Bounds on the magnetization curve of the spin-1/2 Heisenberg antiferromagnet on the breathing pyrochlore lattice, J = (1, 3/4)

Spins 1/2 sit on the infinite breathing pyrochlore lattice. Its 3D cell has four sites (A1 to A4), and A2(0,0,1) is A2 shifted by (0,0,1) cells. Each cell's twelve bonds form two symmetry classes:
class 1, J₁ = 1: A1–A2, A1–A3, A1–A4, A2–A3, A2–A4, A3–A4 (making tetrahedra)
class 2, J₂ = 3/4: A1–A2(0,0,1), A1–A3(0,−1,0), A1–A4(−1,0,0), A2–A3(0,−1,−1), A2–A4(−1,0,−1), A3–A4(−1,1,0) (making tetrahedra)
H = Σ J Sᵢ·Sⱼ − h Σ Sᶻᵢ counts each bond once, with ħ = 1. Bound the ground-state energy per site e at every h ≥ 0, and the field h* at which all spins become polarized.

Decimal bounds and ranges are rounded outwards (lower ends down, upper ends up). Gaps come from the rounded bounds.

Let c₁, c₂ be the mean of ⟨S·S⟩ over each class, and m that of ⟨Sᶻ⟩. Then e = (3/2)c₁ + (9/8)c₂ − hm. A piece with total spin T has Tᶻ ≤ T, so any rising line under its levels, plotted against T, is an operator inequality in Tᶻ. Averaged over the piece's symmetry copies, it holds for these means in any state. S₁, S₂, … are a piece's spins as listed, and a sum of spins shares its letter with its quantum number.

The bond A1–A2 has levels −3/4, 1/4 at T = 0, 1, so c₁ ≥ max[−3/4, 2m − 3/4].
The bond A1–A2(0,0,1) likewise gives c₂ ≥ max[−3/4, 2m − 3/4].
(a) On the triangle {A1, A2, A4}, T = S₁+S₂+S₃ gives S₁·S₂ + S₁·S₃ + S₂·S₃ = (1/2)T(T+1) − 9/8. Its lowest level for each T is −3/4, 3/4 at T = 1/2, 3/2, and Tᶻ averages to 3m. So
  3c₁ ≥ max[−3/4, (9/2)m − 3/2].
(b) The triangle {A1, A2(0,0,1), A4(−1,0,0)} has the levels of (a), and Tᶻ averages to 3m. So
  3c₂ ≥ max[−3/4, (9/2)m − 3/2].

Minimizing e under these, with c₁ ≤ 1/4, c₂ ≤ 1/4 and |m| ≤ 1/2, gives a broken line:
h | optimal c₁, c₂ | optimal m | e ≥
0 to 63/16 | −1/4, −1/4 | 1/6 | −21/32 − (1/6)h
above 63/16 | 1/4, 1/4 | 1/2 | 21/32 − (1/2)h
As e is concave in h, and its slope is at least −1/2, only the corners need proof, each by a positive combination of the inequalities:
  h = 0: e = (3/2)c₁ + (9/8)c₂ ≥ −3/8 − 9/32 = −21/32
  h = 63/16: e = (3/4)(2c₁ − 3m) + (9/16)(2c₂ − 3m) ≥ −3/4 − 9/16 = −21/16

Trial states give upper bounds. In the cone state the spins have azimuth 0° at A1, 0° at A2, 180° at A3, 180° at A4 in every cell, and one polar angle θ. So e ≤ −(7/32) sin²θ + (21/32) cos²θ − (1/2)h cos θ, which is least at cos θ = (2/7)h, up to 1.
State 1 has each class-1 tetrahedron at its lowest level with T = Tᶻ = 0: c₁ = −1/4, c₂ = 0 and m = 0, so e ≤ −3/8.
State 2 has each class-1 tetrahedron at its lowest level with T = Tᶻ = 1, shared equally by its sites: c₁ = −1/12, c₂ = 1/16 and m = 1/4, so e ≤ −7/128 − (1/4)h.
State 3 has all spins up: c₁ = 1/4, c₂ = 1/4 and m = 1/2, so e ≤ 21/32 − (1/2)h.

The pieces are added one at a time below. Gaps are relative to 0.375, the size of the trial energy at h = 0. The last column is what the inequalities allow once e is at most the trial energy, before that is rounded.
h | e ≥ from bonds | with (a) | with (b) | e ≤ | gap | m over its saturated value
0 | −1.969 | −1.219 | −0.657 | −0.375 (state 1) | 75% | ≤ 0.48
1 | −1.969 | −1.219 | −0.823 | −0.375 (state 1) | 119% | ≤ 0.64
2 | −1.969 | −1.219 | −0.990 | −0.554 (state 2) | 116% | ≤ 0.79
3 | −1.969 | −1.344 | −1.157 | −0.861 (cone) | 79% | 0.13 to 0.97

Above h = 63/16 the lower bound equals the polarized state's energy, so h* ≤ 63/16. The cone is lower than that state up to h = 7/2. So 3.500 ≤ h* ≤ 3.938.